A perturbation series with a proved remainder for a cosine potential between two walls

(a) A particle on 0 < θ < π, with ψ = 0 at both ends, has H = −d²/dθ² + V with V = gP and P = cos θ + 2 cos 2θ (ħ²/2m = 1). E₀ is its lowest energy. Enclose E₀ for every g ≥ 0.
(b) As in (a), with P = cos θ + 3 cos 2θ.

Bounds are rounded outwards (lower ones down, upper ones up). Percentage gaps come from the rounded numbers as printed.

(a) Writing ψ = f(θ) sin θ turns H into −∇² + V on f, where ∇²f = f″ + 2f′ cot θ, with weight sin²θ, and V gains the constant 1. Put c = cos θ ∈ [−1, 1].

For W = w(c) sin θ, E₀ lies between the extremes of the local energy of exp(−∫W), U = V + div W − W², where div W = 3cw − (1 − c²)dw/dc. Expand W = gW₁ + g²W₂, and make U constant order by order. At order k, div Wₖ must be a source's mean minus that source, where ⟨cⁿ⁺²⟩/⟨cⁿ⟩ = (n + 1)/(n + 4) and odd moments vanish.

Order 1. The source is P = 4c² + c − 2, with mean 1 − 2 = −1. So div W₁ = −4c² − c + 1 and W₁ = (−c − 1/3) sin θ.

Order 2. The source is −W₁² = c⁴ + 2c³/3 − 8c²/9 − 2c/3 − 1/9, with mean 1/8 − 2/9 − 1/9 = −5/24. So div W₂ = −c⁴ − 2c³/3 + 8c²/9 + 2c/3 − 7/72 and W₂ = (−c³/6 − 2c²/15 + 7c/72 + 2/15) sin θ.

What remains is U = 1 − g − 5g²/24 + g³A − g⁴W₂², with A = −2W₁W₂ = c⁶/3 + 17c⁵/45 − 79c⁴/180 − 383c³/540 + c²/60 + 179c/540 + 4/45. Now
  540A + 475/27 = (c + 2/3)²[180(c² − c/10 − 3/4)² + (1 − c)(4c/5 + 542/15) + 137/60] + (95/27)(1 − c) ≥ 0
  375/4 − 540A = (c − 3/8)²[(c + 1)[(1 − c)[180(c + 113/120)² + 493/40] + 3127/32] + 6436799/154368] + (3736489/617472)(c − 4407/7732)² ≥ 0
and as |cⁿ sin θ| ≤ √(nⁿ/(n + 1)ⁿ⁺¹), |W₂| ≤ (1/360)(45√3/4 + 32√3/3 + 35/2 + 48) ≤ √(1/12). So
  1 − g − 5g²/24 − 95g³/2916 − g⁴/12 ≤ E₀ ≤ 1 − g − 5g²/24 + 25g³/144

At three couplings, the last bounds on E₀ and their gap as a share of the second-order term are
g | lower | upper | numerical (uncertified) | size of that term | gap
1/16 | 0.936676 | 0.936729 | 0.936702 | 0.000814 | 6.5%
1/4 | 0.7361 | 0.7397 | 0.7379 | 0.0130 | 28%
1 | −0.325 | −0.034 | −0.159 | 0.208 | 140%

(b) Order 1. The source is P = 6c² + c − 3, with mean 3/2 − 3 = −3/2. So div W₁ = −6c² − c + 3/2 and W₁ = (−3c/2 − 1/3) sin θ.

Order 2. The source is −W₁² = 9c⁴/4 + c³ − 77c²/36 − c − 1/9, with mean 9/32 − 77/144 − 1/9 = −35/96. So div W₂ = −9c⁴/4 − c³ + 77c²/36 + c − 73/288 and W₂ = (−3c³/8 − c²/5 + 73c/288 + 1/5) sin θ.

What remains is U = 1 − 3g/2 − 35g²/96 + g³A − g⁴W₂², with A = −2W₁W₂ = 9c⁶/8 + 17c⁵/20 − 841c⁴/480 − 3497c³/2160 + 79c²/160 + 1661c/2160 + 2/15. Now
  4320A + 243 = (c + 1/2)²[4860(c² − 11c/90 − 3/4)² + (c + 1)(1933/5 − 1893c/5) + 253/20] + (143/4)(1 − c) ≥ 0
  83519/48 − 4320A = (c − 5/12)²[(c + 1)[(c + 4/5)²(4914 − 4860c) + (351c/4 + 49951/25)] + 109747/192] + (1 − c)(63341/384 − 128c) + 191069/27648 ≥ 0
and as |cⁿ sin θ| ≤ √(nⁿ/(n + 1)ⁿ⁺¹), |W₂| ≤ (1/1440)(405√3/4 + 64√3 + 365/2 + 288) ≤ √(3/10). So
  1 − 3g/2 − 35g²/96 − 9g³/160 − 3g⁴/10 ≤ E₀ ≤ 1 − 3g/2 − 35g²/96 + 83519g³/207360

At three couplings, the last bounds on E₀ and their gap as a share of the second-order term are
g | lower | upper | numerical (uncertified) | size of that term | gap
1/16 | 0.904807 | 0.904925 | 0.904856 | 0.00142 | 8.3%
1/4 | 0.6001 | 0.6086 | 0.6040 | 0.0228 | 37%
1 | −1.23 | −0.46 | −0.77 | 0.365 | 211%